Matching powers in a factorization for a linear rotor in an axial field

(a) A linear rotor has H = L² + V with V = −(17/4) cos²θ − 3 cos³θ − cos⁴θ, in units of its rotational constant. E₀ is its lowest energy. Choose the factorization so as to cancel as much of V as possible. Does it give E₀ exactly?
(b) As in (a), with V = (3/2) cos θ − (9/2) cos²θ − (9/2) cos³θ − (9/4) cos⁴θ.
(c) As in (a), with V = 6 cos θ − (9/4) cos²θ − 9 cos³θ − 9 cos⁴θ.

Bounds are rounded outwards (lower ones down, upper ones up). Percentages come from the rounded numbers as printed.

(a) The ground state has no node, so work among functions of θ alone. Here ∇²ψ = ψ″ + ψ′ cot θ, with weight sin θ. With c = cos θ ∈ [−1, 1], V = −c⁴ − 3c³ − 17c²/4.

For real W(θ), integrating ‖ψ′ + Wψ‖² by parts gives H = A†A + U, with A = d/dθ + W and U = V + div W − W², where div W = W′ + W cot θ. As A†A ≥ 0, E₀ ≥ inf U, and a number lies under U if the difference can be written with no negative term. Take W = (ac + b) sin θ, and cancel the coefficients in U of
  c⁴: a² − 1 = 0, take a = 1
  c³: 2ab − 3 = 2b − 3 = 0, so b = 3/2

With W = (c + 3/2) sin θ,
  div W = 3c² + 3c − 1 and W² = −c⁴ − 3c³ − 5c²/4 + 3c + 9/4
  U = −13/4
is constant. A annihilates χ = exp(−∫W), and χ is smooth and bounded. So E₀ = −13/4 exactly.

For comparison: take ψ = 1 + 2c + 2c², so that ψ′ = (−4c − 2) sin θ. Averaging over the normalized measure, ⟨cⁿ⁺²⟩/⟨cⁿ⟩ = (n + 1)/(n + 3) and odd moments vanish, so ⟨c²⟩ = 1/3, ⟨c⁴⟩ = 1/5, ⟨c⁶⟩ = 1/7 and ⟨c⁸⟩ = 1/9. Then
  norm = ⟨4c⁴ + 8c³ + 8c² + 4c + 1⟩ = 4/5 + 8/3 + 1 = 67/15
  kinetic = ⟨−16c⁴ − 16c³ + 12c² + 16c + 4⟩ = −16/5 + 4 + 4 = 24/5
  potential = ⟨−4c⁸ − 20c⁷ − 49c⁶ − 62c⁵ − 47c⁴ − 20c³ − 17c²/4⟩ = −4/9 − 7 − 47/5 − 17/12 = −3287/180
and E₀ ≤ (24/5 − 3287/180)/(67/15) = −2423/804 < −3.013. That is too high by 4.7% of the zero-point energy (5.00).

(b) With c = cos θ ∈ [−1, 1], V = −9c⁴/4 − 9c³/2 − 9c²/2 + 3c/2.

Take W = (ac + b) sin θ, and cancel the coefficients in U of
  c⁴: a² − 9/4 = 0, take a = 3/2
  c³: 2ab − 9/2 = 3b − 9/2 = 0, so b = 3/2

With W = (3c/2 + 3/2) sin θ,
  div W = 9c²/2 + 3c − 3/2 and W² = −9c⁴/4 − 9c³/2 + 9c/2 + 9/4
  U = −15/4
is constant. A annihilates χ = exp(−∫W), and χ is smooth and bounded. So E₀ = −15/4 exactly.

For comparison: take ψ = 1 + 3c + 4c², so that ψ′ = (−8c − 3) sin θ. Averaging over the normalized measure, ⟨cⁿ⁺²⟩/⟨cⁿ⟩ = (n + 1)/(n + 3) and odd moments vanish, so ⟨c²⟩ = 1/3, ⟨c⁴⟩ = 1/5, ⟨c⁶⟩ = 1/7 and ⟨c⁸⟩ = 1/9. Then
  norm = ⟨16c⁴ + 24c³ + 17c² + 6c + 1⟩ = 16/5 + 17/3 + 1 = 148/15
  kinetic = ⟨−64c⁴ − 48c³ + 55c² + 48c + 9⟩ = −64/5 + 55/3 + 9 = 218/15
  potential = ⟨−36c⁸ − 126c⁷ − 873c⁶/4 − 174c⁵ − 279c⁴/4 − 6c³ + 9c²/2 + 3c/2⟩ = −4 − 873/28 − 279/20 + 3/2 = −1667/35
and E₀ ≤ (218/15 − 1667/35)/(148/15) = −3475/1036 < −3.354. That is too high by 6.6% of the zero-point energy (6.00).

(c) With c = cos θ ∈ [−1, 1], V = −9c⁴ − 9c³ − 9c²/4 + 6c.

Take W = (ac + b) sin θ, and cancel the coefficients in U of
  c⁴: a² − 9 = 0, take a = 3
  c³: 2ab − 9 = 6b − 9 = 0, so b = 3/2

With W = (3c + 3/2) sin θ,
  div W = 9c² + 3c − 3 and W² = −9c⁴ − 9c³ + 27c²/4 + 9c + 9/4
  U = −21/4
is constant. A annihilates χ = exp(−∫W), and χ is smooth and bounded. So E₀ = −21/4 exactly.

For comparison: take ψ = 1 − 4c, so that ψ′ = 4 sin θ. Averaging over the normalized measure, ⟨cⁿ⁺²⟩/⟨cⁿ⟩ = (n + 1)/(n + 3) and odd moments vanish, so ⟨c²⟩ = 1/3, ⟨c⁴⟩ = 1/5 and ⟨c⁶⟩ = 1/7. Then
  norm = ⟨16c² − 8c + 1⟩ = 16/3 + 1 = 19/3
  kinetic = ⟨−16c² + 16⟩ = −16/3 + 16 = 32/3
  potential = ⟨−144c⁶ − 72c⁵ + 27c⁴ + 105c³ − 201c²/4 + 6c⟩ = −144/7 + 27/5 − 67/4 = −4469/140
and E₀ ≤ (32/3 − 4469/140)/(19/3) = −8927/2660 < −3.35. That is too high by 21% of the zero-point energy (9.00).